The magnetization curve of the spin-1 Heisenberg ladder with unequal diagonals

Each cell n ∈ ℤ has spins aₙ and bₙ of length 1 (ħ = 1), and

H = H₀ − h Sᶻ_total, with H₀ = Σₙ [aₙ·aₙ₊₁ + bₙ·bₙ₊₁ + 0.5 aₙ·bₙ + 2 aₙ·bₙ₊₁ + 0.25 bₙ·aₙ₊₁].

Bound M, the ground state's Sᶻ per cell, for h ≥ 0.

Bounds on energies, M and h are rounded outwards (lower ones down, upper ones up). Widths come from the printed bounds.

Let e(h) be the ground-state energy per cell. At h = 6, the translates of

K = a₁·a₂ + b₁·b₂ + 0.25 a₁·b₁ + 0.25 a₂·b₂ + 2 a₁·b₂ + 0.25 b₁·a₂ − 4.25 aᶻ₁ − 1.75 aᶻ₂ − 1.75 bᶻ₁ − 4.25 bᶻ₂

add up to H. The lowest sectors of K begin at −8.074 for total Sᶻ = 1 (16 states), −8.716 for 2 (10), −8.651 for 3 (4) and −7.25 for 4 (1). So e(6) ≥ −8.716.

Below, L ≤ e comes in the same way from clusters of up to six spins, with the best added operator that cancels between translates. These are separate certificates, which are not printed, and L(6) = −8.465 improves on the bound from K. A matrix-product state with ⟨H₀⟩ ≤ ε and magnetization m (both rounded safely) gives e ≤ U = ε − hm, rounded up. Reversing all spins shows that M ≥ 0 for h > 0. A ground state at h is a trial state at h′, so (h′ − h)M ≤ U(h) − L(h′), and the best h′ on each side gives the last column. A cluster certificate proves M = 2 for h > 8.501.

h | ε | m | U | L | proved M
0 | −4.9513 | 0 | −4.9513 | −5.135 | within ±0.19
0.75 | −4.909 | 0.0721 | −4.963 | −5.149 | 0 to 0.34
1.5 | −4.742 | 0.22 | −5.072 | −5.234 | 0 to 0.50
2.25 | −4.4444 | 0.3783 | −5.2955 | −5.464 | 0.09 to 0.67
3 | −4.0077 | 0.5446 | −5.6415 | −5.815 | 0.27 to 0.83
3.75 | −3.4286 | 0.7161 | −6.1139 | −6.297 | 0.43 to 1.01
4.5 | −2.7044 | 0.8916 | −6.7166 | −6.884 | 0.60 to 1.17
5.25 | −1.8412 | 1.0686 | −7.4513 | −7.622 | 0.76 to 1.35
6 | −0.8158 | 1.2509 | −8.3212 | −8.465 | 0.95 to 1.51
6.75 | 0.3696 | 1.4368 | −9.3288 | −9.462 | 1.15 to 1.68
7.5 | 1.7291 | 1.6275 | −10.4771 | −10.584 | 1.35 to 1.81
8.25 | 3.4233 | 1.8422 | −11.7748 | −11.834 | 1.58 to 1.97
9 | 4.75 | 2 | −13.25 | −13.25 | 2

The trial magnetization rises at every step of this grid until it saturates.

At h = 4.5, the rows 3 and 6 give (−5.815 + 6.7166)/1.5 ≤ M ≤ (−6.7166 + 8.465)/1.5. That interval depends on the cluster (a run of sites in the order a₁, b₁, a₂, …) as follows. The row a₁…b₂ beats the −8.716 of K on the same cluster, because K has only simple weights and no other added operator.

best of up to three clusters of each length, by the sum of both L | L(3) | L(6) | M(4.5) | width, as a part of saturation | time
a₁…b₂ | −6.319 | −8.695 | 0.26 to 1.32 | 53% | 0.2 s
a₁…a₃ | −6.156 | −8.638 | 0.37 to 1.29 | 46% | 0.5 s
first table (up to 6 spins) | −5.815 | −8.465 | 0.60 to 1.17 | 29% | 3 s

The rounded table can't prove an exactly flat plateau, but it limits how wide one can be. A state of magnetization M has ⟨H₀⟩ ≥ L + hM for every row of the first table. To be a ground state it must lie at or below every trial energy, which is possible only between the fields listed here for chosen values of M.

M | ⟨H₀⟩ ≥ | lowest h | highest h
0 | −5.135 | 0 | (−4.742 + 5.135)/0.22 ≤ 1.79
1 | −2.372 | (−2.372 + 3.4286)/(1 − 0.7161) ≥ 3.72 | (−0.8158 + 2.372)/(1.2509 − 1) ≤ 6.21